The order of the low levels of Be₂Li⁹⁺ (line, R = 0.8 bohr)

Two electrons move in the continuum around fixed nuclei: Be(1), Li and Be(2) lie on a line in that order, with spacing R, where R = 0.8. In atomic units Ĥ = h₁ + h₂ + 1/r₁₂, with h = −∇²/2 − 4/r_Be(1) − 3/r_Li − 4/r_Be(2). Energies omit the nuclear repulsion, 2·12/0.8 + 16/1.6 = 40. The point group is D∞h, of whose rotations about the z axis only multiples of 45° are used to sort the states. Levels are numbered 1¹Σg⁺, 2¹Σg⁺, … in each sector. How much of their order can be proved?

Bounds are rounded outwards (lower ones down, upper ones up). Gaps come from the printed numbers.

The states of h below −2.74 are counted by the eigenvalues above 1 of its Birman–Schwinger kernel. Expanding that in 1950 Sturmians, with a bound on the rest, shows that eigenvalue number 32 is at most 0.984, so there are only 31: 6×σg + 5×σu + 4×πu + 2×πg + 2×δg + δu + φu. Gaussian orbitals |i⟩ approximate those, and πu + 3×σg + πg + 2×σu + δg more allow for correlation. Bounds on their residuals prove h ≥ Σ eᵢ|i⟩⟨i| − 2.74(1 − P), where P projects on all 42. These are the main ones used below, with their radius about the centre of charge, their mean inverse distance from each kind of centre (which shows where they sit) and their e:

orbital | √⟨r²⟩ | ⟨1/r_Be(1)⟩ | ⟨1/r_Li⟩ | e
1σg | 0.674 | 1.84 | 2.32 | −15.543
1σu | 0.850 | 2.38 | 1.33 | −14.241
2σg | 0.762 | 1.90 | 2.52 | −11.496
1πu | 0.931 | 1.02 | 1.36 | −8.143
3σg | 1.3 | 0.88 | 1.09 | −6.562
1πg | 1.2 | 1.02 | 0.98 | −6.297
2σu | 1.5 | 0.98 | 0.96 | −5.839

Without repulsion a configuration has its bare energy, the sum of its e. A state with an electron outside P is only known to lie above −15.543 − 2.74 = −18.283, a ceiling on every bound from these orbitals. Bazley's projection restores part of the repulsion: by Cauchy–Schwarz, 1/r₁₂ is at least the operator that is (Q r₁₂ Q)⁻¹ on a set Q of configurations and 0 elsewhere, so that replacement lowers every level. Here Q holds all 1764 products, and the true Ĥ in the same space gives upper bounds (22 s). Each gap is relative to the level's distance below the one-electron ion at −15.538.

level | leading configuration (uncertified) | its bare energy | lower | upper | gap
1¹Σg⁺ | (1σg)² 94% | −15.543 − 15.543 = −31.086 | −29.706 | −29.638 | 0.48%
1³Σu⁺ | 1σg 1σu over 99% | −15.543 − 14.241 = −29.784 | −28.934 | −28.914 | 0.15%
1¹Σu⁺ | 1σg 1σu 97% | −15.543 − 14.241 = −29.784 | −27.974 | −27.837 | 1.1%
2¹Σg⁺ | (1σu)² 84% | −14.241 − 14.241 = −28.482 | −27.089 | −26.975 | 1.0%
1³Σg⁺ | 1σg 2σg over 99% | −15.543 − 11.496 = −27.039 | −25.910 | −25.878 | 0.31%
3¹Σg⁺ | 1σg 2σg 89% | −15.543 − 11.496 = −27.039 | −25.149 | −24.918 | 2.5%
2³Σu⁺ | 1σu 2σg 99% | −14.241 − 11.496 = −25.737 | −24.747 | −24.714 | 0.36%
2¹Σu⁺ | 1σu 2σg 95% | −14.241 − 11.496 = −25.737 | −24.022 | −23.834 | 2.3%
1³Πu | 1σg 1πu 99% | −15.543 − 8.143 = −23.686 | −22.706 | −22.668 | 0.53%
1¹Πu | 1σg 1πu 98% | −15.543 − 8.143 = −23.686 | −22.572 | −22.487 | 1.2%
4¹Σg⁺ | (2σg)² 80% | −11.496 − 11.496 = −22.992 | −21.583 | −21.477 | 1.8%
1¹Πg | 1σu 1πu 82% | −14.241 − 8.143 = −22.384 | −21.497 | −21.468 | 0.49%
1³Πg | 1σu 1πu 91% | −14.241 − 8.143 = −22.384 | −21.486 | −21.458 | 0.47%
2³Σg⁺ | 1σg 3σg 99% | −15.543 − 6.562 = −22.105 | −21.303 | −21.280 | 0.40%
5¹Σg⁺ | 1σg 3σg 79% | −15.543 − 6.562 = −22.105 | −21.208 | −21.132 | 1.4%
2³Πg | 1σg 1πg 90% | −15.543 − 6.297 = −21.840 | −20.920 | −20.880 | 0.75%
2¹Πg | 1σg 1πg 80% | −15.543 − 6.297 = −21.840 | −20.811 | −20.715 | 1.9%
3³Σu⁺ | 1σg 2σu 93% | −15.543 − 5.839 = −21.382 | −20.624 | −20.604 | 0.39%
3¹Σu⁺ | 1σg 2σu 84% | −15.543 − 5.839 = −21.382 | −20.574 | −20.536 | 0.76%
4³Σu⁺ | 1σu 3σg 88% | −14.241 − 6.562 = −20.803 | −20.045 | −20.023 | 0.49%
4¹Σu⁺ | 1σu 3σg 83% | −14.241 − 6.562 = −20.803 | −19.987 | −19.937 | 1.1%

The same calculation puts every other level at −19.822 or above, so exactly 9·1 + 3·2 + 6·3 + 3·6 = 51 states lie lower, counting each level's spin and spatial degeneracy. The proved order is 1¹Σg⁺ < 1³Σu⁺ < 1¹Σu⁺ < 2¹Σg⁺ < 1³Σg⁺ < 3¹Σg⁺ < 2³Σu⁺ < 2¹Σu⁺ < 1³Πu < 1¹Πu < {4¹Σg⁺, 1¹Πg, 1³Πg} < 2³Σg⁺ < 5¹Σg⁺ < 2³Πg < 2¹Πg < 3³Σu⁺ < 3¹Σu⁺ < 4³Σu⁺ < 4¹Σu⁺, with overlapping enclosures in braces.

Separate Temple–Lehmann bounds with correlated Gaussians narrow 1¹Σg⁺ to [−29.6419569, −29.6418689], 1³Σu⁺ to [−28.9151608, −28.9151369] and 1¹Σu⁺ to [−27.8448786, −27.8448340].

Where one configuration makes up at least half of both a triplet and a singlet of the same symmetry, the best of these enclosures test Hund's rule. The means are those of the pure configuration in each spin:

configuration | levels | ⟨r₁₂⟩ | ⟨1/r₁₂⟩ | singlet − triplet | lower level
1σg 1σu | 1³Σu⁺, 1¹Σu⁺ | 1.29, 0.648 | 0.877, 2.10 | [1.0702583, 1.0703268] | triplet
1σg 2σg | 1³Σg⁺, 3¹Σg⁺ | 0.967, 0.838 | 1.17, 2.00 | [0.729, 0.992] | triplet
1σu 2σg | 2³Σu⁺, 2¹Σu⁺ | 1.25, 0.773 | 1.00, 1.90 | [0.692, 0.913] | triplet
1σg 1πu | 1³Πu, 1¹Πu | 1.12, 1.01 | 1.04, 1.27 | [0.096, 0.219] | triplet
1σu 1πu | 1³Πg, 1¹Πg | 1.19, 1.17 | 0.985, 1.08 | [−0.039, 0.018] | undecided
1σg 3σg | 2³Σg⁺, 5¹Σg⁺ | 1.36, 1.35 | 0.846, 0.960 | [0.072, 0.171] | triplet
1σg 1πg | 2³Πg, 2¹Πg | 1.28, 1.26 | 0.934, 1.04 | [0.069, 0.205] | triplet
1σg 2σu | 3³Σu⁺, 3¹Σu⁺ | 1.50, 1.48 | 0.846, 0.999 | [0.030, 0.088] | triplet
1σu 3σg | 4³Σu⁺, 4¹Σu⁺ | 1.45, 1.44 | 0.803, 0.875 | [0.036, 0.108] | triplet